Where Temple's bound loses for ¹Σ⁺, ³Σ⁺ and ³Π in BeHe₂⁶⁺ (line, R = 1 bohr)

Two electrons move in the continuum around fixed nuclei: Be, He(1) and He(2) lie on a line in that order, with spacing R, where R = 1. In atomic units Ĥ = h₁ + h₂ + 1/r₁₂, with h = −∇²/2 − 4/r_Be − 2/r_He(1) − 2/r_He(2). Energies omit the nuclear repulsion, 4/1 + 8/1 + 8/2 = 16. The point group is C∞v, of whose rotations about the z axis only multiples of 45° are used to sort the states. In each of the sectors ¹Σ⁺ (totally symmetric), ³Σ⁺ and ³Π (transforming like x), the levels are E₀ ≤ E₁ ≤ …, with each multiplet counted once. How is a trial function's residual spread over kinetic energy, and what does weighting it gain?

Bounds are rounded outwards (lower ones and ρ down, upper ones up), and gaps and percentages come from the printed numbers. Gaps, w and w·m are rounded up, and shares of ‖r‖² down.

Certified lower bounds on the levels of h include −11.089 (1σ), −7.371 (2σ), −5.207 (3σ), −4.719 (1π), −3.957 (4σ), −3.392 (2π) and −2.500 (3π). Their sums bound the levels of Ĥ, as the repulsion is positive. Bazley's projection, 1/r₁₂ ≥ (Q r₁₂ Q)⁻¹ with Q spanned by the pairs of 35 orbitals, restores part of it:

sector | some low configurations without repulsion | Bazley's E₀ ≥ | Bazley's E₁ ≥
¹Σ⁺ | (1σ)² −22.178, 1σ 2σ −18.460, 1σ 3σ −16.296 | −20.122 | −17.439
³Σ⁺ | 1σ 2σ −18.460, 1σ 3σ −16.296, 1σ 4σ −15.046 | −17.611 | −15.610
³Π | 1σ 1π −15.808, 1σ 2π −14.481, 1σ 3π −13.589 | −14.914 | −13.814

For a normalized ψ of K symmetrized correlated Gaussians, λ = ⟨Ĥ⟩ is an upper bound and r = (Ĥ − λ)ψ is the residual. If λ < ρ ≤ E₁, then (Ĥ − E₀)(Ĥ − ρ) ≥ 0, which gives Temple's E₀ ≥ λ − ‖r‖²/(ρ − λ). Even with half its kinetic energy, h is certified to stay above −22. So with T the electrons' kinetic energy and any s > 0, Ĥ + c ≥ (T + s)/2 for c = 44 + s/2. Dividing the product by Ĥ + c discounts the residual's short wavelengths, and gives the weighted bound E₀ ≥ λ − μ(ρ + c)/(ρ − λ) for a certified μ ≥ 2⟨r|(T + s)⁻¹|r⟩. Both norms are rounded up far enough to cover the rounding of λ.

Both norms come from m(t) = ⟨r|exp(−tT)|r⟩, in which kinetic energies above about 1/t are damped: ‖r‖² = m(0), and μ must be at least 2∫exp(−st)m(t)dt over t > 0. That integrand is convex, so trapezoids overestimate it, and any μ ≥ Σ w·m will do. The weight w is exp(−st) times the lengths of the intervals beside t, with 2/s for the unbounded one. Each sector's first table has m for several bases, and that sum for the largest, all rounded up. Its second compares some smaller bases' gaps with their error, estimated by the height δ of their λ above the best one.

¹Σ⁺ has ρ = −17.439, s = 10 and c = 49:

t | m, K = 16 | m, K = 64 | m, K = 256 | w | w·m
0 | 24.0 | 4.76 | 1.07 | 2.00×10⁻⁷ | 2.14×10⁻⁷
2×10⁻⁷ | not computed | not computed | 0.0837 | 1.00×10⁻⁶ | 8.37×10⁻⁸
1×10⁻⁶ | not computed | not computed | 0.0155 | 4.80×10⁻⁶ | 7.44×10⁻⁸
5×10⁻⁶ | not computed | 0.645 | 0.00441 | 1.90×10⁻⁵ | 8.38×10⁻⁸
2×10⁻⁵ | not computed | 0.318 | 0.00168 | 9.50×10⁻⁵ | 1.60×10⁻⁷
0.0001 | 3.60 | 0.112 | 0.000552 | 0.000480 | 2.65×10⁻⁷
0.0005 | 1.51 | 0.0281 | 0.000164 | 0.00190 | 3.12×10⁻⁷
0.002 | 0.592 | 0.00779 | 5.37×10⁻⁵ | 0.00932 | 5.01×10⁻⁷
0.01 | 0.123 | 0.00160 | 1.16×10⁻⁵ | 0.0435 | 5.05×10⁻⁷
0.05 | 0.0210 | 0.000235 | 1.32×10⁻⁶ | 0.116 | 1.54×10⁻⁷
0.2 | 0.00200 | 3.05×10⁻⁵ | 1.30×10⁻⁷ | 0.0474 | 6.17×10⁻⁹

The sum is at most 2.36×10⁻⁶. With μ = 2.36×10⁻⁶ and λ = −19.9172152 the gap is 2.36×10⁻⁶·31.561/2.4782152 ≤ 0.0000301, against Temple's 1.07/2.4782152 ≤ 0.432. So E₀ ∈ [−19.9172453, −19.9172152].

K | λ | δ | ‖r‖² | μ | Temple gap/δ | weighted gap/δ
2 | −19.459 | 0.458 | 117 | 0.780 | 126 | 27
4 | −19.727 | 0.190 | 83.3 | 0.340 | 192 | 25
8 | −19.870 | 0.0472 | 42.1 | 0.0870 | 367 | 24
32 | −19.9159 | 0.00132 | 12.2 | 0.00314 | 3731 | 30
64 | −19.91708 | 0.000135 | 4.76 | 0.000345 | 14228 | 33

³Σ⁺ has ρ = −15.61, s = 10 and c = 49:

t | m, K = 16 | m, K = 64 | m, K = 256 | w | w·m
0 | 30.1 | 6.86 | 0.891 | 1.00×10⁻⁶ | 8.91×10⁻⁷
1×10⁻⁶ | not computed | not computed | 0.0411 | 5.00×10⁻⁶ | 2.06×10⁻⁷
5×10⁻⁶ | not computed | not computed | 0.0126 | 1.90×10⁻⁵ | 2.40×10⁻⁷
2×10⁻⁵ | not computed | 0.918 | 0.00447 | 9.50×10⁻⁵ | 4.25×10⁻⁷
0.0001 | 9.85 | 0.304 | 0.00167 | 0.000480 | 8.02×10⁻⁷
0.0005 | 3.34 | 0.0764 | 0.000614 | 0.00190 | 1.17×10⁻⁶
0.002 | 1.35 | 0.0234 | 0.000223 | 0.00932 | 2.08×10⁻⁶
0.01 | 0.346 | 0.00514 | 4.87×10⁻⁵ | 0.0435 | 2.12×10⁻⁶
0.05 | 0.0497 | 0.000689 | 5.36×10⁻⁶ | 0.116 | 6.22×10⁻⁷
0.2 | 0.00657 | 7.73×10⁻⁵ | 5.49×10⁻⁷ | 0.0474 | 2.61×10⁻⁸

The sum is at most 8.59×10⁻⁶. With μ = 8.61×10⁻⁶ and λ = −17.583643 the gap is 8.61×10⁻⁶·33.39/1.973643 ≤ 0.000146, against Temple's 0.891/1.973643 ≤ 0.452. So E₀ ∈ [−17.583789, −17.583643].

K | λ | δ | ‖r‖² | μ | Temple gap/δ | weighted gap/δ
1 | −15.956 | 1.63 | 86.3 | 2.25 | 153 | 133
2 | −16.929 | 0.655 | 83.3 | 0.853 | 96 | 33
4 | −17.305 | 0.279 | 59.9 | 0.336 | 127 | 24
8 | −17.487 | 0.0966 | 43.3 | 0.174 | 239 | 32
16 | −17.560 | 0.0236 | 30.1 | 0.0479 | 654 | 35

³Π has ρ = −13.814, s = 10 and c = 49 (its Gaussians also reach ³Φ, which Bazley's bound puts above −12.709):

t | m, K = 16 | m, K = 64 | m, K = 256 | w | w·m
0 | 18.1 | 4.09 | 1.51 | 1.00×10⁻⁶ | 1.51×10⁻⁶
1×10⁻⁶ | not computed | not computed | 0.134 | 5.00×10⁻⁶ | 6.70×10⁻⁷
5×10⁻⁶ | not computed | not computed | 0.0288 | 1.90×10⁻⁵ | 5.48×10⁻⁷
2×10⁻⁵ | not computed | 0.343 | 0.0133 | 9.50×10⁻⁵ | 1.27×10⁻⁶
0.0001 | 3.42 | 0.134 | 0.00582 | 0.000480 | 2.80×10⁻⁶
0.0005 | 1.25 | 0.0425 | 0.00212 | 0.00190 | 4.03×10⁻⁶
0.002 | 0.504 | 0.0162 | 0.000853 | 0.00932 | 7.95×10⁻⁶
0.01 | 0.142 | 0.00462 | 0.000255 | 0.0435 | 1.11×10⁻⁵
0.05 | 0.0322 | 0.000803 | 4.39×10⁻⁵ | 0.116 | 5.10×10⁻⁶
0.2 | 0.00460 | 9.45×10⁻⁵ | 5.12×10⁻⁶ | 0.0474 | 2.43×10⁻⁷

The sum is at most 3.53×10⁻⁵. With μ = 3.53×10⁻⁵ and λ = −14.88863 the gap is 3.53×10⁻⁵·35.186/1.07463 ≤ 0.00116, against Temple's 1.51/1.07463 ≤ 1.41. So E₀ ∈ [−14.88979, −14.88863].

K | λ | δ | ‖r‖² | μ | Temple gap/δ | weighted gap/δ
2 | −14.480 | 0.409 | 71.0 | 0.583 | 261 | 75
4 | −14.724 | 0.165 | 51.2 | 0.207 | 341 | 49
8 | −14.840 | 0.0486 | 32.6 | 0.0737 | 654 | 52
16 | −14.877 | 0.0116 | 18.1 | 0.0207 | 1468 | 59

At most 2.72 m(t) of ‖r‖² can lie at kinetic energies T < 1/t, so the rest lies higher. That share is shown for the largest basis, using a lower bound on its ‖r‖². The table also gives the factors by which the error and the two norms fall as K grows, and the enclosure's width relative to the ionization energy (the ion's ground energy, from a separate trial function, less this level's upper bound: −11.082 + 19.917 = 8.835 for ¹Σ⁺, −11.082 + 17.583 = 6.501 for ³Σ⁺, −11.082 + 14.888 = 3.806 for ³Π).

sector | share of ‖r‖² | K | δ falls by | μ by | ‖r‖² by | width | seconds for the largest basis
¹Σ⁺ | 1 − 2.72·0.0837/1.06 ≥ 78% at T > 5000000 | 8 → 64 | 350 | 252 | 8.8 | 0.00034% | 23
³Σ⁺ | 1 − 2.72·0.0411/0.889 ≥ 87% at T > 1000000 | 4 → 16 | 12 | 7.0 | 2.0 | 0.0022% | 23
³Π | 1 − 2.72·0.134/1.49 ≥ 75% at T > 1000000 | 4 → 16 | 14 | 10 | 2.8 | 0.030% | 41